Staging in an intercalation compound, with V₂, V₃, V₄, V₅, W and μ

Each gallery of an infinite layered host is empty or full, n = 0 or 1, and full galleries must be at least 2 apart. The energy is the sum over i of w = V₂nᵢ₋₂nᵢ + V₃nᵢ₋₃nᵢ + V₄nᵢ₋₄nᵢ + V₅nᵢ₋₅nᵢ + Wnᵢ₋₄nᵢ₋₂nᵢ − μnᵢ. Bound the least energy per gallery, E₀, over all sequences, for (V₂, V₃, V₄, V₅, W, μ) = (3, 2, 1, 2, 2, 3), (−1, −3, 1, 2, 1, 4) and (−2, 6, 7, 2, 5, 11).

A sequence is a walk v → v′ on 13 states, the last five symbols, and w(x) is the cost of appending x, with × if that is forbidden. For any function u, u(v′) − u(v) telescopes, so E₀ ≥ min [w + u(v′) − u(v)] over all steps. Any cycle's mean cost is an upper bound, and the best u reaches the minimum mean cycle.

For (3, 2, 1, 2, 2, 3), no step is cheaper than appending 1 to 00000, so E₀ ≥ −3. Howard's policy iteration chooses one step p from each state, at first the cheapest. It keeps the best cycle, reroutes the states that miss it, and solves u(v) = w − (cycle mean) + u(v′) along p. The next round takes the steps of least w + u(v′). The table gives each round's p, after rerouting, and its u.

v | w(0) | w(1) | p₁ | u₁ | p₂ | u₂
00000 | 0 | −3 | 1 | −2 | 1 | −2
00001 | 0 | × | 0 | 2/3 | 0 | 1/2
00010 | 0 | 0 | 0 | 1/3 | 0 | 0
00100 | 0 | −1 | 1 | 0 | 0 | −1/2
00101 | 0 | × | 0 | 0 | 0 | 1/2
01000 | 0 | −2 | 1 | −1 | 1 | −1
01001 | 0 | × | 0 | 2/3 | 0 | 1/2
01010 | 0 | 3 | 0 | −1/3 | 0 | 0
10000 | 0 | −1 | 1 | 0 | 0 | −3/2
10001 | 0 | × | 0 | 2/3 | 0 | 1/2
10010 | 0 | 2 | 0 | 1/3 | 0 | 0
10100 | 0 | 1 | 0 | −2/3 | 0 | −1/2
10101 | 0 | × | 0 | 0 | 0 | 1/2

Gaps are relative to the full range of the energy per gallery, from the minimum to the maximum mean cycle, 2.
Round 1: repeating (100) gives E₀ ≤ −1/3. The worst step, 10000 → 00000, gives E₀ ≥ −2, a gap of 83%.
Round 2: repeating (0010) gives E₀ ≤ −1/2. Take u = u₂. Then no excess Δ = w + u(v′) − u(v) + 1/2 is negative:

v | u | Δ(0) | Δ(1)
00000 | −2 | 1/2 | 0
00001 | 1/2 | 0 | ×
00010 | 0 | 0 | 1
00100 | −1/2 | 0 | 1/2
00101 | 1/2 | 0 | ×
01000 | −1 | 0 | 0
01001 | 1/2 | 0 | ×
01010 | 0 | 0 | 4
10000 | −3/2 | 0 | 3/2
10001 | 1/2 | 0 | ×
10010 | 0 | 0 | 3
10100 | −1/2 | 0 | 5/2
10101 | 1/2 | 0 | ×

Δ vanishes along 10001 → 00010 → 00100 → 01000 → 10001, which repeats (0001), which is stage 4, so E₀ = (V₄ − μ)/4 = −1/2. Other cycles, such as (000001), have no excess either. In all, 8 steps on 7 states lie on such cycles. The largest eigenvalue of their adjacency matrix is the root 1.1510 of x⁶ − x² − 1, whose logarithm, 0.141, is the residual entropy per gallery. Now vary μ alone. As E₀ is concave, certificates at the crossings and limits (not shown) prove the whole table.

a ground state | E₀ | range
(0) | 0 | μ ≤ 0
(000001) | −μ/6 | 0 ≤ μ ≤ 3
(0001) | (1 − μ)/4 | 3 ≤ μ ≤ 5
(001) | (2 − μ)/3 | 5 ≤ μ ≤ 14
(01) | (6 − μ)/2 | μ ≥ 14

For (−1, −3, 1, 2, 1, 4), no step is cheaper than appending 1 to 00100, so E₀ ≥ −3 − 4 = −7.

v | w(0) | w(1) | p₁ | u₁ | p₂ | u₂ | p₃ | u₃
00000 | 0 | −4 | 1 | −3 | 1 | 3 | 1 | 3
00001 | 0 | × | 0 | −1/2 | 0 | 14/3 | 0 | 14/3
00010 | 0 | −5 | 1 | −2 | 0 | 7/3 | 0 | 7/3
00100 | 0 | −7 | 1 | −4 | 1 | 0 | 1 | 0
00101 | 0 | × | 0 | 3/2 | 0 | 20/3 | 0 | 20/3
01000 | 0 | −3 | 1 | −2 | 1 | 4 | 1 | 4
01001 | 0 | × | 0 | 3/2 | 0 | 14/3 | 0 | 14/3
01010 | 0 | −3 | 1 | 0 | 0 | 13/3 | 0 | 13/3
10000 | 0 | −2 | 1 | −1 | 0 | 16/3 | 1 | 5
10001 | 0 | × | 0 | −1/2 | 0 | 14/3 | 0 | 14/3
10010 | 0 | −3 | 1 | 0 | 0 | 7/3 | 0 | 7/3
10100 | 0 | −5 | 1 | −2 | 1 | 2 | 1 | 2
10101 | 0 | × | 0 | 3/2 | 0 | 20/3 | 0 | 20/3

Gaps are relative to the full range, 7/3.
Round 1: repeating (10) gives E₀ ≤ −3/2. The worst step, 10010 → 00100, gives E₀ ≥ −4, a gap of 107%.
Round 2: repeating (100) gives E₀ ≤ −7/3. The worst step, 10000 → 00001, gives E₀ ≥ −2 + 14/3 − 16/3 = −8/3, a gap of 14%.
Round 3: repeating (100) gives E₀ ≤ −7/3. Take u = u₃. Then no excess Δ = w + u(v′) − u(v) + 7/3 is negative:

v | u | Δ(0) | Δ(1)
00000 | 3 | 7/3 | 0
00001 | 14/3 | 0 | ×
00010 | 7/3 | 0 | 5/3
00100 | 0 | 19/3 | 0
00101 | 20/3 | 0 | ×
01000 | 4 | 10/3 | 0
01001 | 14/3 | 0 | ×
01010 | 13/3 | 0 | 5/3
10000 | 5 | 1/3 | 0
10001 | 14/3 | 0 | ×
10010 | 7/3 | 0 | 11/3
10100 | 2 | 13/3 | 0
10101 | 20/3 | 0 | ×

Δ vanishes along 01001 → 10010 → 00100 → 01001, which repeats (001), which is stage 3, so E₀ = (V₃ − μ)/3 = −7/3. No other cycle ties. A cheapest fault, …(001) 01001 (001)…, pays 11/3 on 10010 → 00101. Now vary μ alone.

a ground state | E₀ | range
(0) | 0 | μ ≤ −3
(001) | (−3 − μ)/3 | −3 ≤ μ ≤ 9
(01) | (1 − μ)/2 | μ ≥ 9

For (−2, 6, 7, 2, 5, 11), no step is cheaper than appending 1 to 00010, so E₀ ≥ −2 − 11 = −13.

v | w(0) | w(1) | p₁ | u₁ | p₂ | u₂ | p₃ | u₃ | p₄ | u₄
00000 | 0 | −11 | 1 | −22 | 1 | 0 | 1 | 0 | 1 | −55/7
00001 | 0 | × | 0 | −23/2 | 0 | 55/6 | 0 | 8 | 0 | 0
00010 | 0 | −13 | 1 | −12 | 0 | 22/3 | 1 | 5 | 1 | −22/7
00100 | 0 | −5 | 1 | −14 | 0 | 11/2 | 0 | 9 | 1 | 1/7
00101 | 0 | × | 0 | 1/2 | 0 | 55/6 | 0 | 15 | 0 | 47/7
01000 | 0 | −4 | 1 | −15 | 0 | 11/3 | 0 | 6 | 0 | −19/7
01001 | 0 | × | 0 | −19/2 | 0 | 55/6 | 0 | 10 | 0 | 2
01010 | 0 | −1 | 1 | 0 | 0 | 22/3 | 0 | 12 | 0 | 25/7
10000 | 0 | −9 | 1 | −20 | 0 | 11/6 | 0 | 3 | 1 | −41/7
10001 | 0 | × | 0 | −23/2 | 0 | 55/6 | 0 | 8 | 0 | 0
10010 | 0 | −11 | 1 | −10 | 0 | 22/3 | 1 | 7 | 1 | −8/7
10100 | 0 | −3 | 1 | −12 | 0 | 11/2 | 0 | 9 | 0 | 3/7
10101 | 0 | × | 0 | 1/2 | 0 | 55/6 | 0 | 15 | 0 | 47/7

Gaps are relative to the full range, 22/7.
Round 1: repeating (10) gives E₀ ≤ −1/2. The worst step, 01010 → 10100, gives E₀ ≥ −12, a gap of 366%.
Round 2: repeating (100000) gives E₀ ≤ −11/6. The worst step, 00010 → 00101, gives E₀ ≥ −13 + 55/6 − 22/3 = −67/6, a gap of 297%.
Round 3: repeating (10100000) gives E₀ ≤ −3. A worst step, 00100 → 01001, gives E₀ ≥ −5 + 10 − 9 = −4, a gap of 32%.
Round 4: repeating (0100001) gives E₀ ≤ −22/7. Take u = u₄. Then no excess Δ = w + u(v′) − u(v) + 22/7 is negative:

v | u | Δ(0) | Δ(1)
00000 | −55/7 | 22/7 | 0
00001 | 0 | 0 | ×
00010 | −22/7 | 45/7 | 0
00100 | 1/7 | 2/7 | 0
00101 | 47/7 | 0 | ×
01000 | −19/7 | 0 | 13/7
01001 | 2 | 0 | ×
01010 | 25/7 | 0 | 37/7
10000 | −41/7 | 8/7 | 0
10001 | 0 | 0 | ×
10010 | −8/7 | 31/7 | 0
10100 | 3/7 | 0 | 12/7
10101 | 47/7 | 0 | ×

Δ vanishes along 00101 → 01010 → 10100 → 01000 → 10000 → 00001 → 00010 → 00101, which repeats (0000101), with spacings 5 and 2, so E₀ = (V₂ + V₅ − 2μ)/7 = −22/7. No other cycle ties. A cheapest fault, …(0000101) 00000101 (0000101)…, pays 8/7 on 10000 → 00000. Now vary μ alone.

a ground state | E₀ | range
(0) | 0 | μ ≤ −1
(00000101) | (−1 − μ)/4 | −1 ≤ μ ≤ 7
(0000101) | −2μ/7 | 7 ≤ μ ≤ 14
(00101) | (8 − 2μ)/5 | 14 ≤ μ ≤ 34
(01) | (10 − μ)/2 | μ ≥ 34